Density-matrix bounds for singlet GaP as its bond stretches, (8e, 8o)

The bond length is set to r = 1.8, 2.08, 2.5, 3 and 3.5 Å. At each point H is the Coulomb Hamiltonian of 8 electrons in the 8 natural orbitals of a ¹A₁ CASSCF/cc-pVDZ solution, with 19 inner orbitals (10 a₁, 1 a₂, 4 b₁, 4 b₂) kept full. This finite model is defined by its integrals in double precision, and its lower bounds say nothing about the continuum.

Orbitals at 2.08 Å (C2v labels; main atomic weights):
1 (a₁): σ; P 3s 64%, Ga 4s 19%
2 (b₁), 3 (b₂): π; P 3p 69%, Ga 4p 30%
4 (a₁): σ; Ga 4s 49%, P 3p 29%
5 (a₁): mixed σ; P 3p 48%, Ga 4p 29%
6 (b₁), 7 (b₂): π*; Ga 4p 66%, P 3p 30%
8 (a₁): σ*; Ga 4p 35%, P 3p 16%, non-valence 31%

E(r) is H's lowest singlet eigenvalue, in millihartree (mEh) from −2263.833 hartree. The correlation energy will mean its depth below the restricted Hartree–Fock solution of H that is reached from Φ, the closed-shell determinant of these orbitals with most weight in that state. How do the lower bounds hold up along this path, and do MP2 or coupled cluster fall below them?

Energy bounds are rounded outwards (lower ones down, upper ones up), and MP2, CCSD and CCSD(T) energies towards E. The bounds' gaps, and the percentages that follow, come from the printed numbers.

⟨H⟩ is linear in the one- and two-electron density matrices (the moments), so its minimum under conditions that every state obeys is a lower bound, here certified in interval arithmetic. The minimizing moments are called the optimum. With annihilators a, occupations n = a†a and their total N, ⟨B†B⟩ ≥ 0 for any linear combination B of monomials aa (D), a†a† (Q) or a†a (G). For aaa (T1) or a†aa (T2), the three-electron terms cancel in ⟨B†B + BB†⟩ ≥ 0. The moments are spin-invariant, and obey the sum rules ⟨X(N − 8)⟩ = ⟨XS_z⟩ = 0 for X = 1 or a†a.

Full CI gives the trial state Ψ (¹A₁), which is numerically exact, so the gaps below are the lower bounds' own slack.
r | natural occupations | weight of Φ | correlation energy | E ≤
1.8 Å | 1.99 1.94 1.93 1.86 0.13 0.07 0.07 0.01 | 0.87 | 104 | −60.712
2.08 Å | 1.99 1.91 1.91 1.85 0.15 0.09 0.09 0.01 | 0.85 | 108 | −113.135
2.5 Å | 2.00 1.97 1.91 1.00 1.00 0.05 0.05 0.03 | 0.47 | 63.0 | −96.60
3 Å | 2.00 1.95 1.90 0.99 0.99 0.07 0.05 0.05 | 0.46 | 67.9 | −78.734
3.5 Å | 2.00 1.93 1.85 0.99 0.99 0.15 0.05 0.05 | 0.44 | 75.6 | −53.225

Lower bounds, with each gap as a share of the correlation energy:
r | DQ | DQG | DQG+T1 | DQG+T1+T2
1.8 Å | −577 (496%) | −83.9 (22%) | −72.02 (11%) | −61.877 (1.1%)
2.08 Å | −972 (795%) | −142.9 (28%) | −127.95 (14%) | −114.863 (1.6%)
2.5 Å | −1192 (1739%) | −130.0 (53%) | −119.1 (36%) | −100.23 (5.8%)
3 Å | −1417 (1971%) | −100.6 (32%) | −92.71 (21%) | −80.137 (2.1%)
3.5 Å | −1573 (2010%) | −69.56 (22%) | −63.56 (14%) | −54.167 (1.2%)
mean seconds | 0.08 | 0.1 | 0.3 | 2.0

Next is the DQG optimum, uncertified. An eigenvalue is the least value of a condition's mean square over B with coefficients of norm 1 (– if above −10⁻⁵). At 2.08 Å, 2.5 Å, 3 Å and 3.5 Å another singlet is so close that the optimum may resemble a mixture of states.
r | DQG gap | largest difference from Ψ's occupations | T1 eigenvalue | T2 eigenvalue | gap closed by T1
1.8 Å | 23.188 | 0.058 | −0.022 | −0.028 | 51%
2.08 Å | 29.765 | 0.25 | −0.032 | −0.039 | 50%
2.5 Å | 33.4 | 0.36 | −0.027 | −0.042 | 33%
3 Å | 21.866 | 0.17 | −0.030 | −0.040 | 36%
3.5 Å | 16.335 | 0.10 | −0.032 | −0.048 | 37%

At 2.08 Å, Ψ has the leading weights |22220000⟩ 0.846, |22202000⟩ 0.034, |21211100⟩ 0.022 (digits are occupations of that point's natural orbitals, in order). The DQG optimum violates T2, for example on orbitals 3 [π] and 6, 7 [π*]. For B = a†₆↑a₇↑a₃↑ (braces are anticommutators), {B†, B} = n₃↑(1−n₆↑)n₇↑ + (1−n₃↑)n₆↑(1−n₇↑) = n₆↑ − n₃↑n₆↑ + n₃↑n₇↑ − n₆↑n₇↑ has the mean 0.010 in Ψ, but −0.009 in that optimum. Alone, this inequality gives E ≥ −142.7, closing 0.7% of the gap.

That optimum also violates T1, for example on orbitals 3 [π] and 7 [π*]. For B = a₇↑a₃↓a₃↑, {B†, B} = n₃↑n₃↓n₇↑ + (1−n₃↑)(1−n₃↓)(1−n₇↑) = 1 − n₃↑ − n₃↓ − n₇↑ + n₃↑n₃↓ + n₃↑n₇↑ + n₃↓n₇↑ has the mean 0.007 in Ψ, but −0.014 in that optimum. Alone, this inequality gains next to nothing.

At 2.5 Å, where the DQG gap is largest in mEh, Ψ has the leading weights |22202000⟩ 0.467, |22220000⟩ 0.467, |22002200⟩ 0.0097. The DQG optimum violates T2, for example on orbitals 3 [σ on Ga] and 4, 5 [P 3pπ]. For B = a†₃↓a₅↑a₄↑, {B†, B} = (1−n₃↓)n₄↑n₅↑ + n₃↓(1−n₄↑)(1−n₅↑) = n₃↓ − n₃↓n₄↑ − n₃↓n₅↑ + n₄↑n₅↑ has the mean 0.008 in Ψ, but −0.014 in that optimum. Alone, this inequality gives E ≥ −129.8, closing 0.6% of the gap.

That optimum also violates T1, for example on orbitals 2 [σ], 3 [σ on Ga] and 8 [σ*]. For B = a₈↑a₃↑a₂↑, {B†, B} = n₂↑n₃↑n₈↑ + (1−n₂↑)(1−n₃↑)(1−n₈↑) = 1 − n₂↑ − n₃↑ − n₈↑ + n₂↑n₃↑ + n₂↑n₈↑ + n₃↑n₈↑ has the mean 0.001 in Ψ, but −0.003 in that optimum. Alone, this inequality gains next to nothing.

At 3.5 Å, Ψ has the leading weights |22220000⟩ 0.442, |22202000⟩ 0.442, |22020200⟩ 0.028. The DQG optimum violates T1, for example on orbitals 3 [σ], 4, 5 [P 3pπ], 6 [σ*] and 8 [Ga 4pπ]. Take B₁ = a₈↑a₆↑a₅↑ and B₂ = a₅↑a₄↑a₃↑.
rounded mean of | Ψ | DQG
{B₁†, B₁} = n₅↑n₆↑n₈↑ + (1−n₅↑)(1−n₆↑)(1−n₈↑) = 1 − n₅↑ − n₆↑ − n₈↑ + n₅↑n₆↑ + n₅↑n₈↑ + n₆↑n₈↑ | 0.455 | 0.453
{B₂†, B₂} = n₃↑n₄↑n₅↑ + (1−n₃↑)(1−n₄↑)(1−n₅↑) | 0.004 | −0.002
{B₁†, B₂} = [n₅↑ + (1−n₅↑)]a†₆↑a†₈↑a₄↑a₃↑ = a†₆↑a†₈↑a₄↑a₃↑ | 0.020 | 0.054
The last column's −0.002 for B₂ is already impossible, and the cross term makes it worse. For B = B₁ − 5B₂, ⟨B†B + BB†⟩ = 0.453 − 25×0.002 − 10×0.054 = −0.137, against 0.355 in Ψ. Alone, this 2×2 block, the better of two tried, gives E ≥ −69.43, closing 0.8% of the gap.

MP2, CCSD (iterated from the CISD amplitudes) and CCSD(T) are floating-point values for the same H, on the restricted Hartree–Fock solution that Φ relaxes to.
r | HOMO–LUMO gap (hartree) | MP2 | CCSD | CCSD(T)
1.8 Å | 0.31 | −46.4 | −57.0 | −59.13
2.08 Å | 0.27 | −95.0 | −107.9 | −111.47
2.5 Å | 0.26 | −67.1 | −92.0 | −94.6
3 Å | 0.27 | −46.3 | −74.4 | −77.02
3.5 Å | 0.27 | −15.4 | −50.5 | −52.34
All the values shown lie above the upper bounds, and so above E.

One point's lower bound and another's upper bound enclose E(3.5 Å) − E(2.08 Å), which the trial energies put at 59.91.
conditions | at least | at most | width over that
DQG | −69.56 − (−113.135) = 43.575 | −53.225 − (−142.9) = 89.675 | 77%
DQG+T1 | −63.56 − (−113.135) = 49.575 | −53.225 − (−127.95) = 74.725 | 42%
DQG+T1+T2 | −54.167 − (−113.135) = 58.968 | −53.225 − (−114.863) = 61.638 | 4.5%
DQG+T1+T2 proves that 2.08 Å is the lowest of these points in this orbital space, whereas DQG+T1 cannot rule out 2.5 Å.